Bounds on the strength of the ¹A₁ → ¹B₁ line of ClCP

ClCP is linear, in the order Cl–C–P along z. It has Cl–C = 1.65 Å and C–P = 1.55 Å. Ĥ is the Coulomb Hamiltonian of 16 electrons (22 more are frozen) in 11 orbitals: 8σ² 9σ² 10σ² 3π⁴ 11σ² 4π⁴ of Hartree–Fock (RHF) in cc-pVDZ, and the lowest 3 of the 4 virtual combinations closest to the STO-3G space. Its rounded integrals define a finite-basis problem, not the continuum one. Energies are in mEh, with totals counted from E(RHF) = −838.042 Eh. The Fock levels are 8σ −1196 (75% on Cl), 9σ −951 (46% on C), 10σ −698 (58% on Cl), 3π −546 (78% on Cl), 11σ −504 (78% on P), 4π −368 (47% on P), 5π 194 (50% on P) and 12σ 302 (46% on C). Percentages are uncertified weights of orbitals on atoms and, below, of vectors in excitations i → a of the RHF determinant (only the largest are listed). The active orbitals are then relaxed to minimize the mean energy of the two states below (CASSCF), and keep their names.

ψ₀ is the lowest of 2377 ¹A₁ states and ψ₁ the lowest of 2250 ¹B₁ states (in C₂v), ω above it. In the full point group, either may be one component of a degenerate level. Bound T = |⟨ψ₁|Σx|ψ₀⟩|, with the sum over electrons, in bohr, and this component's oscillator strength f = ⅔ωT² (ω in Eh), given sharp floors under the next level of each symmetry. The trial pairs φ₀, φ₁ start from the determinant with RHF's occupations and its best combination of single excitations (rank 0/1), and are improved by the Ritz method in their Krylov spaces. Bounds are rounded outwards. Widths are taken from the printed bounds; other table entries, intermediate steps and diagnostics use unrounded values.

As an exception, the bounds on f come from the printed ones on T and ω. The sines s₀ and s₁ and the margin e are rounded up, and the percentage after “at least” down.

ψ₁ is 80% 4π → 12σ and 7.9% 4π² → 5π 12σ. The second levels, rounded down and proved by untimed Cholesky factorizations, are β = 134 for ¹A₁ (93% 4π → 5π) and 235 for ¹B₁ (81% 11σ → 5π). Filling the highest eigenvalues of x in these orbitals, 1.12, 0.94, 0.85, 0, 0, 0, 0 and 0, with 16 electrons gives ‖Σx‖ ≤ 5.9.

A trial state with mean energy E and spread σ is within an angle tan θ ≤ σ/(β − E) of its target; call the resulting sines s₀ and s₁. Let t = |⟨φ₁|Σx|φ₀⟩|, and let Δ_j = √(‖Σx φ_j‖² − t²) be the size of whatever else the operator makes of φ_j. Splitting each ψ along and across its φ, Cauchy–Schwarz puts T within e = s₁Δ₀ + s₀Δ₁ + s₀s₁‖Σx‖ of t cos θ₀ cos θ₁.

At Krylov 12, tan θ₀ ≤ 1.898/(134 + 98.843) and tan θ₁ ≤ 6.841/(235 − 183.811), so s₀ = 0.00816 and s₁ = 0.133. There t = 0.2429, Δ₀ = 1.28 (45% 11σ → 5π and 44% 10σ → 5π) and Δ₁ = 1.56 (26% 9σ → 12σ and 25% 10σ 4π → 5π 12σ). So e = 0.133×1.28 + 0.00816×1.56 + 0.00816×0.133×5.9 ≈ 0.19, and T lies between 0.9912×0.2429 − e and 0.2429 + e, in [0.05, 0.44]. Temple's corrections σ²/(β − E) are 0.0155 and 0.914, which put ω in [281.73, 282.67] about E₁ − E₀ = 282.654.
trial pair | dimensions | ms | t | Δ₀ | Δ₁ | s₀ | s₁ | T | ω | f
rank 0/1 | 1/6 | 0.5 | 0.2563 | 1.33 | 1.71 | no bound, as E > β | – | – | – | –
Krylov 2 | 2/2 | 32 | 0.2550 | 1.29 | 1.59 | 0.586 | 0.987 | [0, 5.9] | [−600, 404] | ≤ 9.4
Krylov 4 | 4/4 | 62 | 0.2416 | 1.28 | 1.55 | 0.215 | 0.849 | [0, 2.8] | [169, 298] | [0, 1.6]
Krylov 6 | 6/6 | 91 | 0.2382 | 1.28 | 1.56 | 0.105 | 0.641 | [0, 1.7] | [249, 287] | [0, 0.56]
Krylov 8 | 8/8 | 120 | 0.2397 | 1.28 | 1.56 | 0.0588 | 0.451 | [0, 1.1] | [270, 284] | [0, 0.23]
Krylov 12 | 12/12 | 180 | 0.2429 | 1.28 | 1.56 | 0.00816 | 0.133 | [0.05, 0.44] | [281.73, 282.67] | [0, 0.037]
Krylov 16 | 16/16 | 240 | 0.2446 | 1.28 | 1.56 | 0.00103 | 0.0313 | [0.202, 0.287] | [282.562, 282.614] | [0.0076, 0.0156]
Krylov 24 | 24/24 | 350 | 0.2470 | 1.28 | 1.56 | 5.03×10⁻⁵ | 0.00786 | [0.236, 0.258] | [282.606, 282.610] | [0.0104, 0.0126]

At Krylov 24, 99% of e comes from the upper state's angle alone; the upper state is 51 below its β, and the lower one 233. T's interval, of first order in the errors, is 8.9% of its middle wide, while ω's, of second order, is 0.0014%. This space has no diffuse or outer correlating orbitals, so the real line can lie far from the model's. The starting pair gives f = 0.0129, at least 2.3% too high.

Varying C–P, with new orbitals, Krylov 24 gives (omitting any geometry where the exact T or ω is too small, or ψ₁ is far from the starting φ₁):
C–P | upper state | s₀ | s₁ | T | ω
1.30 Å | 84% 4π → 12σ | 1.55×10⁻⁵ | 0.00367 | [0.2644, 0.2738] | [335.464, 335.466]
1.55 Å | 80% 4π → 12σ | 5.03×10⁻⁵ | 0.00786 | [0.236, 0.258] | [282.606, 282.610]
1.80 Å | 76% 4π → 12σ | 0.000321 | 0.00836 | [0.149, 0.173] | [230.199, 230.205]

So T falls at each step from 1.30 Å to 1.80 Å. The energy ω falls at each step from 1.30 Å to 1.80 Å.